When does the tail 1/r⁶ − 1/r⁸ outside a hard core first bind in the s wave? Pointwise and averaged bounds

Take H = −∇² − g v(r) (ħ = 1, mass ½) in the continuum in three dimensions, with v(r) = 1/r⁶ − 1/r⁸ outside a hard core at r = 1, where the wavefunction vanishes. Bound states with ℓ = 0 appear at g = g₁, g₂, …. Write the radial function at zero energy as f/r, and bound g₁ by iterating from f₀ = 1. Compare the start 1 − 1/r⁴, and the case of ℓ = 1.

Bounds are rounded outwards (lower ones down, upper ones up), and Temple's parameter ρ is rounded down. Errors and gaps come from the printed numbers.

Let h = Gf be the bounded solution of −h″ = v f with h(1) = 0. G has a positive kernel and eigenvalues 1/gⱼ, so g₁ lies between the extremes of f/Gf for any positive f (Collatz–Wielandt). Put fₙ₊₁ = Gfₙ.

v f₀ = 1/r⁶ − 1/r⁸
f₁ = 11/420 − 1/(20r⁴) + 1/(42r⁶)
f₀/f₁ has its minimum 1/(11/420) = 420/11 ≈ 38.182 at r = ∞, and diverges at r = 1. Indeed f₀ − (420/11)f₁ = z⁴(21 − 10z²)/11 ≥ 0, with z = 1/r.
v f₁ = 11/(420r⁶) − 11/(420r⁸) − 1/(20r¹⁰) + 31/(420r¹²) − 1/(42r¹⁴)
f₂ = 25723/50450400 − 11/(8400r⁴) + 11/(17640r⁶) + 1/(1440r⁸) − 31/(46200r¹⁰) + 1/(6552r¹²)
f₁/f₂ has its minimum (11/420)/(25723/50450400) = 1321320/25723 ≈ 51.367 at r = ∞, and has its maximum, from the slopes, (2/35)/(1292/1576575) = 45045/646 ≈ 69.729 at r = 1. Then f₃ and f₄ are found in the same way, but not written out.

G is symmetric, so aᵢ₊ⱼ = ∫₁^∞ v fᵢ fⱼ dr depends only on i + j, and each aₖ/aₖ₊₁ is a Rayleigh quotient above g₁.
a₀ = 1/5 − 1/7 = 2/35 ≈ 0.05714286
a₁ = 11/2100 − 11/2940 − 1/180 + 31/4620 − 1/546 = 1292/1576575 ≈ 0.0008194980, a₀/a₁ = 45045/646 ≈ 69.72910
a₂ = 5312/373912875 ≈ 0.00001420652, a₁/a₂ = 10954545/189904 ≈ 57.68465
a₃ ≈ 2.521804×10⁻⁷, a₂/a₃ ≈ 56.33474
a₄ ≈ 4.494593×10⁻⁹, a₃/a₄ ≈ 56.10751

Temple's inequality needs a number ρ ≤ g₂. Here Tr G = ∫₁^∞ r v (1 − 1/r) dr = 11/420 ≈ 0.026190, so g₁ ≤ a₁/a₂ ≤ 57.69 gives g₂ ≥ 1/(11/420 − 1/57.69) ≥ 112. With ρ = 112, g₁ ≥ (ρaₖ₊₁ − aₖ)/(ρaₖ₊₂ − aₖ₊₁) if the numerator is positive, and k = 0 gives about 0.0346409/0.000771632. The row for fₙ gives the extremes of fₙ₋₁/fₙ, and then Temple's lower and Rayleigh's upper bound from the unrounded moments up to a₂ₙ, each pair with its relative gap.

iterate | least ratio | greatest | gap/g₁ | Temple | Rayleigh | gap/g₁
f₁ | 38.1 | none | open | 44.8 | 57.7 | 23%
f₂ | 51.3 | 69.8 | 33% | 55.87 | 56.108 | 0.42%
f₃ | 54.9 | 57.7 | 5.0% | 56.0488 | 56.0571 | 0.015%
f₄ | 55.82 | 56.34 | 0.93% | 56.05482 | 56.055137 | 0.00057%

A validated node count gives 56.0550599 < g₁ < 56.0550600, and g₂ ≈ 284.9. Measured from the middle of that interval, the last step divided the least ratio's error by 4.9 and Rayleigh's by 26. Knowing g₂ ≥ 284 would raise Temple's bound at f₂ to 56.0515, and cut its error from 0.33% to 0.0064%.

Starting instead from f₀ = 1 − 1/r⁴:
v f₀ = 1/r⁶ − 1/r⁸ − 1/r¹⁰ + 1/r¹²
f₁ = 593/27720 − 1/(20r⁴) + 1/(42r⁶) + 1/(72r⁸) − 1/(110r¹⁰)
f₀/f₁ has its minimum 1/(593/27720) = 27720/593 ≈ 46.745 at r = ∞, and has its maximum, from the slopes, 4/(128/3465) = 3465/32 = 108.28125 at r = 1. Indeed f₀ − (27720/593)f₁ = z⁴(1 − z²)(793 + 133z² − 252z⁴)/593 ≥ 0, with z = 1/r. Then f₂ is found in the same way, but not written out.
a₀ = 1/5 − 1/7 − 2/9 + 2/11 + 1/13 − 1/15 = 1216/45045 ≈ 0.02699523
a₁ ≈ 0.00046995324, a₀/a₁ = 1250865/21776 ≈ 57.44237
a₂ ≈ 8.3470375×10⁻⁶, a₁/a₂ = 279379275/4962173 ≈ 56.30180
So a₁/a₂ gives g₁ ≤ 56.31, an error of 0.45% instead of 2.9%, and f₁/f₂ lies between 53.8 and 60.0, a gap of 11% instead of 33%.

For ℓ = 1, the radial function is f/r², −h″ + 2h′/r = v f with h(1) = 0, and aᵢ₊ⱼ = ∫₁^∞ v fᵢ fⱼ dr/r². From f₀ = 1:
v f₀ = 1/r⁶ − 1/r⁸
f₁ = 13/756 − 1/(28r⁴) + 1/(54r⁶)
f₀/f₁ has its minimum 1/(13/756) = 756/13 ≈ 58.154 at r = ∞, and diverges at r = 1. Indeed f₀ − (756/13)f₁ = z⁴(27 − 14z²)/13 ≥ 0, with z = 1/r.
v f₁ = 13/(756r⁶) − 13/(756r⁸) − 1/(28r¹⁰) + 41/(756r¹²) − 1/(54r¹⁴)
f₂ = 166847/817296480 − 13/(21168r⁴) + 13/(40824r⁶) + 1/(2464r⁸) − 41/(98280r¹⁰) + 1/(9720r¹²)
f₁/f₂ has its minimum (13/756)/(166847/817296480) = 14054040/166847 ≈ 84.233 at r = ∞, and has its maximum, from the slopes, (2/63)/(2012/8513505) = 135135/1006 ≈ 134.33 at r = 1.
a₀ = 1/7 − 1/9 = 2/63 ≈ 0.03174603
a₁ = 13/5292 − 13/6804 − 1/308 + 41/9828 − 1/810 = 2012/8513505 ≈ 0.0002363304, a₀/a₁ = 135135/1006 ≈ 134.3290
a₂ = 18176/7995752919 ≈ 2.273207×10⁻⁶, a₁/a₂ = 30706641/295360 ≈ 103.9634
a₃ ≈ 2.2792698×10⁻⁸, a₂/a₃ ≈ 99.73399
a₄ ≈ 2.3065701×10⁻¹⁰, a₃/a₄ ≈ 98.81641
Tr G² = 11503/102162060 ≈ 0.00011260 and g₁ ≤ a₁/a₂ ≤ 103.97 allow ρ = 223. Temple's quotient at f₂ is about (2.80956×10⁻⁶)/(2.86438×10⁻⁸), so the moments give 98.08 ≤ g₁ ≤ 98.82, while f₁/f₂ lies between 84.2 and 134.4. These gaps are 0.75% and 51% of the node count's g₁ ≈ 98.51.